Exactly solvable pieces for the spin-3/2 Heisenberg model on the columnar dimer square lattice, J = (1/2, −1/4, 1)

Spins 3/2 sit on the infinite columnar dimer square lattice. Its 2D cell has two sites (A1, A2), and A2(−1,0) is A2 shifted by (−1,0) cells. Each cell's four bonds form three symmetry classes:
class 1, J₁ = 1/2: A1–A2 (making dimers)
class 2, J₂ = −1/4: A1–A2(−1,0) (making dimers)
class 3, J₃ = 1: A1–A1(0,1), A2–A2(0,1) (making chains)
H = Σ J Sᵢ·Sⱼ counts each bond once, with ħ = 1. Bound the ground-state energy per site, e.

Decimal bounds are rounded outwards (lower ones down, upper ones up). Gaps and percentages come from the printed numbers.

Let cₖ be the mean of ⟨S·S⟩ over class k. The classes have 1/2, 1/2 and 1 bonds per site, so e = (1/4)c₁ − (1/8)c₂ + c₃. An operator inequality on a small piece, averaged over its symmetry copies, constrains c₁, c₂ and c₃ in any state. Minimizing e under such constraints gives a lower bound. A piece's sites are numbered as listed, and a sum of spins shares its letter with its quantum number.

Single bonds allow −15/4 ≤ c₁, c₂, c₃ ≤ 9/4, so e ≥ −159/32, with the optimum c = (−15/4, 9/4, −15/4).

Stars.
(a) On the two-arm star {A1, A1(0,1), A1(0,−1)}, K = S₂+S₃ and T = S₁+K give S₁·K = (1/2)T(T+1) − (1/2)K(K+1) − 15/8, with minimum −6 at (K, T) = (3, 3/2) (next −9/2 at (2, 1/2), then −7/2 at (3, 5/2)). Its two bonds of class 3 give 2c₃ ≥ −6, which the last optimum's −15/2 violates.
(b) On the three-arm star {A1, A2, A1(0,1), A1(0,−1)}, K = S₂+S₃+S₄ and T = S₁+K give S₁·K = (1/2)T(T+1) − (1/2)K(K+1) − 15/8, with minimum −33/4 at (K, T) = (9/2, 3) (next −27/4 at (7/2, 2), then −21/4 at (5/2, 1)). Its bonds 1–2 (class 1) and 1–3, 1–4 (class 3) give c₁ + 2c₃ ≥ −33/4, which the last optimum's −45/4 violates.
By c₂ ≤ 9/4, (a) and (b), e = (1/8)(−c₂) + (1/4)(2c₃) + (1/4)(c₁ + 2c₃) ≥ −9/32 − 3/2 − 33/16 = −123/32, now at c = (−9/4, 9/4, −3).

Complete multipartite pieces.
(c) On the square {A1, A2(0,1), A2, A1(0,1)} (opposite corners first), K = S₁+S₂, L = S₃+S₄ and T = K+L give K·L = (1/2)T(T+1) − (1/2)L(L+1) − (1/2)K(K+1), with minimum −12 at (K, L, T) = (3, 3, 0) (next −11 at (3, 3, 1)). Its bonds 1–3, 2–4 (class 1) and 1–4, 2–3 (class 3) give 2c₁ + 2c₃ ≥ −12, which the last optimum's −21/2 satisfies.
They gain nothing, as c = (−9/4, 9/4, −3) still satisfies both inequalities kept for these pieces. The other is 2c₂ + 2c₃ ≥ −12, from equal weights on the square {A1, A2(−1,1), A1(0,1), A2(−1,0)} (opposite corners first).

Trial states give upper bounds.
Put A2 down and A1 up, reversing with each step along the first or second axis. Then 1 of 1, 0 of 1 and 2 of 2 bonds are antiparallel, so c = (−9/4, 9/4, −9/4) and e ≤ −99/32 = −3.09375.
On each antiparallel bond, with i up and j down, now apply exp(−2iθ SˣᵢSʸⱼ), and write s = sin θ, u = cos θ. These gates commute, and a partner of spin S shortens a site's mean spin by u^(2S). Summing 2S over a site's partners gives m = 9. With g = uᵐ⁻¹, a gated bond's ⟨S·S⟩ is multiplied by gᵢgⱼ + s(gᵢ + gⱼ), and any other's by u^(2S) for each partner that its ends don't share:
  c₁ = −(9/4)u¹⁶ − (9/2)su⁸
  c₂ = (9/4)u¹⁸
  c₃ = −(9/4)u¹⁶ − (9/2)su⁸
At s = 0.11, c ≈ (−2.5127, 2.0165, −2.5127) and e ≤ −3.3929.

Each row keeps the pieces above it, except in the last column. Gaps run from the exact fractions above to the −3.3929 of the gated state, relative to its magnitude.
pieces added | inequalities kept for these pieces (the strongest for each left side) | e ≥ | gap | e ≥ from these and single bonds
single bonds | 6 | −4.9688 | 46% | −4.9688
stars | 8 | −3.8438 | 13% | −3.8438
complete multipartite pieces | 2 | −3.8438 | 13% | −4.5938
The last column also rests on:
  for complete multipartite pieces, e = (1/8)(−c₂) + (3/4)c₃ + (1/8)(2c₁ + 2c₃) ≥ −9/32 − 45/16 − 3/2 = −147/32
Of the inequalities kept in all rows together, six aren't printed above, as no bound in the table needs them.

So −3.8438 ≤ e ≤ −3.3929. The gated state leaves slack 0.2335 in c₂ ≤ 9/4, 0.9746 in (a) and 0.7119 in (b). Multiplied by 1/8, 1/4 and 1/4, that is 6.5%, 54.0% and 39.5% of the gap of 0.4509. With e ≤ −3.3929, single bonds and the lettered inequalities force c₁ ≤ −0.446; c₂ ≥ −1.357; −3.000 ≤ c₃ ≤ −2.174.